Casimir bounds for Cr₆V₆ as a 12-site fragment of the body-centred cubic lattice

Sites 1, 2, 4, 9, 11, 12 are Cr³⁺ (s = 3/2); sites 3, 5, 6, 7, 8, 10 are V⁴⁺ (s = 1/2). H = Σ J Sᵢ·Sⱼ over 16 bonds (model values, cm⁻¹):
J = 40 on 3–5, 3–6, 5–7, 6–8, 7–10, 8–10
J = 20 on 1–4, 1–5, 2–4, 2–6, 3–4, 7–11, 8–12, 9–10, 9–11, 9–12
Bound E₀, the lowest of its 262,144 energies, by splitting H into solvable pieces.

Bounds are rounded outwards (lower ones down, upper ones up). Gaps, the slack and its shares come from the printed numbers.

If H is a sum of pieces, E₀ is at least the sum of their lowest eigenvalues. S(A) sums the spins on the sites A, so S(A)² = Σ s(s+1) + 2Σ Sᵢ·Sⱼ. Two such spins of sizes a and b, coupled to c (written a ⊗ b → c), have S(A)·S(B) = [c(c+1) − a(a+1) − b(b+1)]/2. Images are under the 4 symmetries generated by (1 2)(5 6)(7 8)(11 12) and (1 11)(2 12)(3 10)(4 9)(5 7)(6 8).

Minimizing each bond, E₀ ≥ −4×20×(3/2)×(3/2 + 1) − 6×20×(1/2)×(3/2 + 1) − 6×40×(1/2)×(1/2 + 1) = −630. That would need S₄·S(1,2,3) = −2×3.75 − 1.25 = −8.75, below its minimum −6.75.

A star is a site with some of its neighbours. A linear program shares the couplings among stars:
  20 S₃·S(4,5,6) ≥ −20×(1/2)×(5/2 + 1) = −35; likewise S₁₀·S(7,8,9)
  20 S₅·S(1,3,7) ≥ −20×(1/2)×(5/2 + 1) = −35; likewise S₆·S(2,3,8), S₇·S(5,10,11) and S₈·S(6,10,12)
  20 S₄·S(1,2) ≥ −20×(3/2)×(3 + 1) = −120; likewise S₉·S(11,12)
Pairs in several pieces get their full J: 2×20 = 40 on 3–5, 5–7 (and pairs equivalent by symmetry). So E₀ ≥ −2×35 − 4×35 − 2×120 = −450. Bicliques such as S(1,3)·S(4,5) gain nothing.

Any state's mean energy bounds E₀ from above. A collinear state with 4, 5, 6, 10, 11, 12 down satisfies every bond and gives −4×45 − 6×15 − 6×10 = −330. In a coupled state Sᵢ acts as gᵢS(A) (projection theorem), with g = 1 at first. Joining A to B adds the energy K times the product S(A)·S(B), where K = Σ J gᵢgⱼ over the bonds between them:
  Align S(2,3) to 2: g = 1/4 for s = 1/2 and 3/4 for s = 3/2.
  Align S(10,12) to 2: g = 1/4 for s = 1/2 and 3/4 for s = 3/2.
  S₈ with S(10,12), 1/2 ⊗ 2 → 3/2: product (3.75 − 0.75 − 6)/2 = −1.5, K = 40×(1/4) + 20×(3/4) = 25, energy −37.5; g scales by (0.75 − 1.5)/3.75 = −1/5 and 6/5.
  S(8,10,12) with S₁₁, 3/2 ⊗ 3/2 → 3: product (12 − 3.75 − 3.75)/2 = 2.25, K = 0, energy 0; g scales by 1/2 and 1/2.
  S(8,10,11,12) with S₉, 3 ⊗ 3/2 → 3/2: product (3.75 − 12 − 3.75)/2 = −6, K = 20×(3/20) + 20×(1/2) + 20×(9/20) = 22, energy −132; g scales by (12 − 6)/3.75 = 8/5 and −3/5.
  S(2,3) with S₆, 2 ⊗ 1/2 → 3/2: product (3.75 − 6 − 0.75)/2 = −1.5, K = 20×(3/4) + 40×(1/4) = 25, energy −37.5; g scales by (6 − 1.5)/3.75 = 6/5 and −1/5.
  S₁ with S(2,3,6), 3/2 ⊗ 3/2 → 3: product (12 − 3.75 − 3.75)/2 = 2.25, K = 0, energy 0; g scales by 1/2 and 1/2.
  S(1,2,3,6) with S₄, 3 ⊗ 3/2 → 3/2: product (3.75 − 12 − 3.75)/2 = −6, K = 20×(1/2) + 20×(9/20) + 20×(3/20) = 22, energy −132; g scales by (12 − 6)/3.75 = 8/5 and −3/5.
  S(1,2,3,4,6) with S₇, 3/2 ⊗ 1/2 → 2: product (6 − 3.75 − 0.75)/2 = 0.75, K = 0, energy 0; g scales by (3.75 + 0.75)/6 = 3/4 and 1/4.
  S(1,2,3,4,6,7) with S₅, 2 ⊗ 1/2 → 3/2: product (3.75 − 6 − 0.75)/2 = −1.5, K = 20×(3/5) + 40×(9/50) + 40×(1/4) = 29.2, energy −43.8; g scales by (6 − 1.5)/3.75 = 6/5 and −1/5.
  S(1…7) with S(8…12), 3/2 ⊗ 3/2 → 0: product (0 − 3.75 − 3.75)/2 = −3.75, K = 40×(−4/25)×(−18/125) + 40×(6/25)×(3/10) + 20×(3/10)×(4/5) = 8.6016, energy −32.256.
So E₀ ≤ −2×37.5 − 2×132 − 43.8 − 32.256 = −415.056, with S = 0.

method | certified E₀ | relative gap to −429.58
16 bonds | ≥ −630.00 | 47%
+ 36 stars | ≥ −450.00 | 4.8%
+ 4 bicliques | ≥ −450.00 | 4.8%
+ mixtures of S(A)², S(B)², S(A)·S(B) on pairs, ≤ 6 connected sites, stars or bicliques (0.2 s) | ≥ −450.00 | 4.8%
SDP, ⟨O†O⟩ ≥ 0 for O linear in the spins (22 moments, <0.1 s) | ≥ −681.25 | 59%
SDP, O quadratic (519 moments, 0.6 s) | ≥ −431.02 | 0.34%
collinear | ≤ −330.00 | 23%
coupled | ≤ −415.05 | 3.4%
matrix-product state (64 multiplets kept, S = 0, 1 s) | ≤ −429.58 | 0

Uncertified ⟨Sᵢ·Sⱼ⟩, averaged over images, in the matrix-product state (coupled state in brackets): −2.91 (−2.85) on 1–4, −0.97 (−1.01) on 1–5, −0.84 (−0.90) on 3–4, −0.38 (−0.32) on 3–5, −0.31 (−0.23) on 5–7. The last split's slack, −429.58 + 450 = 20.42, divides among its pieces by how far their means in that state (from unrounded correlations) exceed their minima:
piece | mean | minimum | share with images
20 S₅·S(1,3,7) | −33.2 | −35 | 35%
20 S₄·S(1,2) | −116.47 | −120 | 35%
20 S₃·S(4,5,6) | −31.94 | −35 | 30%